Random springs in a harmonic stacked triangular lattice: the zero-point energy

Atoms of mass 1 on the infinite stacked triangular lattice (triangular layers directly above one another) have one displacement x each. A site has 6 in-plane bonds and 2 interlayer bonds. A bond costs ½K(x_i − x_j)², with K = 4 (in-plane) and 1 (interlayer). Independently, with probability 1/4, each bond has its stiffness multiplied by 4.
Bound the quantum ground-state energy per atom, e, with ħ = 1.

Bounds and ranges, including those in percent, are rounded outwards (lower ends down, upper ends up). Gaps and other percentages come from the printed bounds.

Let ξ = 1 or 4 be the factor on a bond's stiffness, so that ξ_k = ⟨ξᵏ⟩ = 7/4, 19/4, 67/4, 259/4. With D the force-constant matrix in mass-weighted coordinates, e = ½ tr √D per atom. This is 2.4833 to 2.4835 if every ξ = 1, and 4.9667 to 4.9669 if every ξ = 4. It is jointly concave in the ξ's and, as a trace norm, jointly convex in their square roots. By Jensen's inequality, the uniform crystal with ξ = 7/4 gives e ≤ 3.286, and that with ξ = 25/16 = ⟨√ξ⟩² gives e ≥ 3.104. The latter is also the energy of two pure domains, up to rounding.

At most μ₀ = 1 mode per atom can have ω > 0. The moments μ_k = tr Dᵏ per atom are sums over closed walks on the springs. Staying on one has the weight K(1/m_i + 1/m_j), and stepping to another at the same atom ±K/m. Using one bond j times brings a factor ξ_j:
μ₁ = 26ξ₁ = 91/2
μ₂ = 196ξ₂ + 578ξ₁² = 21609/8
μ₃ = 1544ξ₃ + 12972ξ₁ξ₂ + 9936ξ₁³ = 373885/2
μ₄ = 12304ξ₄ + 135968ξ₁ξ₃ + 72594ξ₂² + 467332ξ₁²ξ₂ + 110592ξ₁⁴ = 228089605/16

Now 2e sums ω over the modes, and μ_k sums ω²ᵏ. By Hölder's inequality, e ≤ ½√(μ₀μ₁) ≤ 3.3727 and e ≥ ½√(μ₁³/μ₂) ≥ 2.9526. Polynomials that are nonnegative for ω ≥ 0 and have no odd power beyond ω, summed over the modes, do better:
(ω − 5)²(ω − 9)²(ω² + 28ω + 241) = ω⁶ − 257ω⁴ + 35671ω² − 246960ω + 488025 ≥ 0, so 493920e ≤ 488025μ₀ + 35671μ₁ − 257μ₂ + μ₃, or e ≤ 3.2472.
ω(ω − 6)²(ω − 9)²(31ω³ + 930ω² + 9999ω + 40500) = 31ω⁸ − 7578ω⁶ + 698463ω⁴ − 36452916ω² + 118098000ω ≥ 0, so 236196000e ≥ 36452916μ₁ − 698463μ₂ + 7578μ₃ − 31μ₄, or e ≥ 3.1613.

Such polynomials with n double roots need the moments up to μ_2n, and the best roots are Gauss nodes. The moments are exact, from an expansion in the fluctuations of ξ with the listed number of terms.
n | μ_2n/μ_(2n−1) | terms | e ≥ | e ≤ | gap/upper bound | seconds from n − 1 to n
2 | 76.3 | 423 | 3.1619 | 3.2467 | 2.6% | 0.005
3 | 85.3 | 6879 | 3.2020 | 3.2320 | 0.93% | 0.03
4 | 91.0 | 108187 | 3.2149 | 3.2281 | 0.41% | 0.6
5 | 95.1 | 1675251 | 3.2203 | 3.2268 | 0.20% | 12
In all, 3.2203 ≤ e ≤ 3.2268.

The random mixture lies 3.7% to 4.0% above two pure domains. At other probabilities, with n = 4:
probability | μ₁ | μ₂ | e ≥ | e ≤ | excess over domains
0.1 | 33.8 | 1466.82 | 2.7828 | 2.7948 | 1.8% to 2.4%
0.5 | 65 | 5278.5 | 3.8662 | 3.8771 | 3.7% to 4.1%
0.75 | 84.5 | 8506.125 | 4.4430 | 4.4516 | 2.2% to 2.5%
0.9 | 96.2 | 10754.82 | 4.7601 | 4.7676 | 0.8% to 1.1%